One qubit and two modes with transverse and longitudinal coupling

With Pauli matrices X, Y, Z and untruncated oscillators a and b, in units of a's quantum,
H = 0.25Z + a†a + 0.5b†b + 0.5X(a + a†) + 0.5Z(b + b†).
Bound the ground energy E from below, by sums of squares and by constraints on the ground state's moments.

Bounds are rounded outwards (lower ones down, upper ones up). Gaps and percentages come from the printed numbers, unless stated otherwise.

H is real and commutes with Z(−1)^(a†a). A Ritz state with up to 12 quanta gives E ≤ −0.83405090, which is S ≈ 0.584 below the uncoupled level at −0.250. Dropping the squares A†A with A = 0.5X + a and 0.5A†A with A = Z + b leaves −0.75 + 0.25Z, so E ≥ −1.0000, a gap of 0.28 S.

Any other squares A†A may be dropped too, if what remains acts on the qubit alone. Letting A combine a, a†, b, b† and qubit operators of the same symmetry gives −0.9367, closing 38% of that gap. Further terms in A, the best pair first, with the runners-up in brackets:
iYb and iYb†: −0.8465, 92% closed (in their place, the pair with iYa would reach about −0.8465 and that with Xb −0.8554).
Xb and Xb†: −0.8383, 97% closed (in their place, the pair with Za would reach about −0.8414 and that with Xa −0.8448).
Za and Za†: −0.8357, 99% closed (in their place, the pair with Xa would reach about −0.8383 and that with iYa −0.8383).

Pruned and rounded, such a certificate is H = R + Σ Qᵢⱼvᵢ†vⱼ, with Q positive semidefinite and given by its lower triangle:
v = (X, iY, a, a†, Xb, Xb†, iYb, iYb†),
Q = [0.677; −0.077, 0.016; 0.328, −0.02, 0.946; 0.172, −0.02, 0, 0.054; −0.211, 0.042, −0.044, −0.054, 0.121; 0.167, −0.024, 0.054, 0.044, −0.068, 0.047; −0.338, 0.019, −0.042, −0.106, 0.048, −0.069, 0.279; −0.18, 0.025, −0.106, −0.042, 0.069, −0.048, 0.068, 0.053].
Expanding reproduces H's terms with oscillators, for example:
Xa: 0.328 + 0.172 = 0.5
Zb: 0.338 + 0.18 − 0.042 + 0.024 = 0.5
a†a: 0.946 + 0.054 = 1
b†b: 0.121 + 0.047 + 0.279 + 0.053 = 0.5
b: −0.211 + 0.167 + 0.019 + 0.025 = 0
iYa: 0.02 − 0.02 = 0
b²: −0.068 + 0.068 = 0
Xab: 0.054 − 0.054 = 0
Xb†a: −0.044 + 0.044 = 0
iYab: 0.106 − 0.106 = 0
What remains is R = −0.847, so E ≥ −0.847. This short version closes 92% of the first gap.

Allowing every A that is linear in the oscillators is the same as minimizing ⟨H⟩ over moments of degree 2 with all ⟨A†A⟩ ≥ 0, and gives −0.8357. An eigenstate also has ⟨[H, O]⟩ = 0, which that optimum violates. For example, with shares from unrounded bounds:
[H, Zb] = −0.5 − 0.5Zb − i(Yab + Ya†b) has the mean 0.0051. Imposed alone, it closes 2.0% of what is left.
[H, Xa] = −0.5 − Xa + 0.5iYa + i(Yab + Yb†a) has the mean 0.0075. Imposed alone, it closes 1.2% of what is left.
[H, iYa] = −0.5Z + 0.5Xa − iYa − Za² − Za†a + Xab + Xb†a has the mean −9.0e-4. Imposed alone, it closes under 1% of what is left.
A ground state has ⟨O†[H, O]⟩ ≥ 0 as well, since O cannot lower its energy. The cases that limit the fourth moments are
O = a²: ⟨Xa†²a + 2a†²a²⟩ ≤ 0.
O = ab: ⟨0.5(Za†b†a + Xa†b†b) + 1.5a†b†ab⟩ ≤ 0.
O = b²: ⟨Zb†²b + b†²b²⟩ ≤ 0.

In the table O runs over the products whose commutator fits the degree, and ⟨Oᵢ†[H, Oⱼ]⟩ is a positive matrix.
constraints | moments | lower bound | gap/S | time
degree 2: squares | 17 | −0.8357 | 0.0028 | 10 ms
and [H, O] | 17 | −0.8353 | 0.0021 | 10 ms
and O†[H, O] | 17 | −0.8353 | 0.0021 | 20 ms
degree 4: squares alone | 75 | −0.8357 | 0.0028 | 50 ms
and O†[H, O] for O = a², ab, b² | 75 | −0.834140 | 1.5e-4 | 40 ms
and [H, O] | 75 | −0.834099 | 8.2e-5 | 50 ms
and O†[H, O] | 75 | −0.83405096 | 1.0e-7 | 90 ms
Squares of degree 4 alone gain nothing, as their quartic terms cannot cancel. The solver's residuals are bounded with the ground state's ‖aᵏψ‖ ≤ 0.5ᵏ and ‖bᵏψ‖ ≤ 1, which follow from taking those powers for O. Maximizing ⟨H⟩ under the last row's constraints gives E ≤ −0.833958 with no trial state.

With ⟨H⟩ held below the Ritz bound, the sixth row encloses these moments of the equal mixture of ground states:
moment | first row's optimum (uncertified) | proved
⟨Z⟩ | −0.927 | [−0.9373, −0.9368]
⟨Xa⟩ | −0.187 | [−0.1821, −0.1819]
⟨Zb⟩ | −0.897 | [−0.8989, −0.8986]
⟨a²⟩ | 0.094 | [0.0909, 0.0911]
⟨a†a⟩ | 0.042 | [0.0396, 0.0398]
⟨b†b⟩ | 0.877 | [0.8823, 0.8829]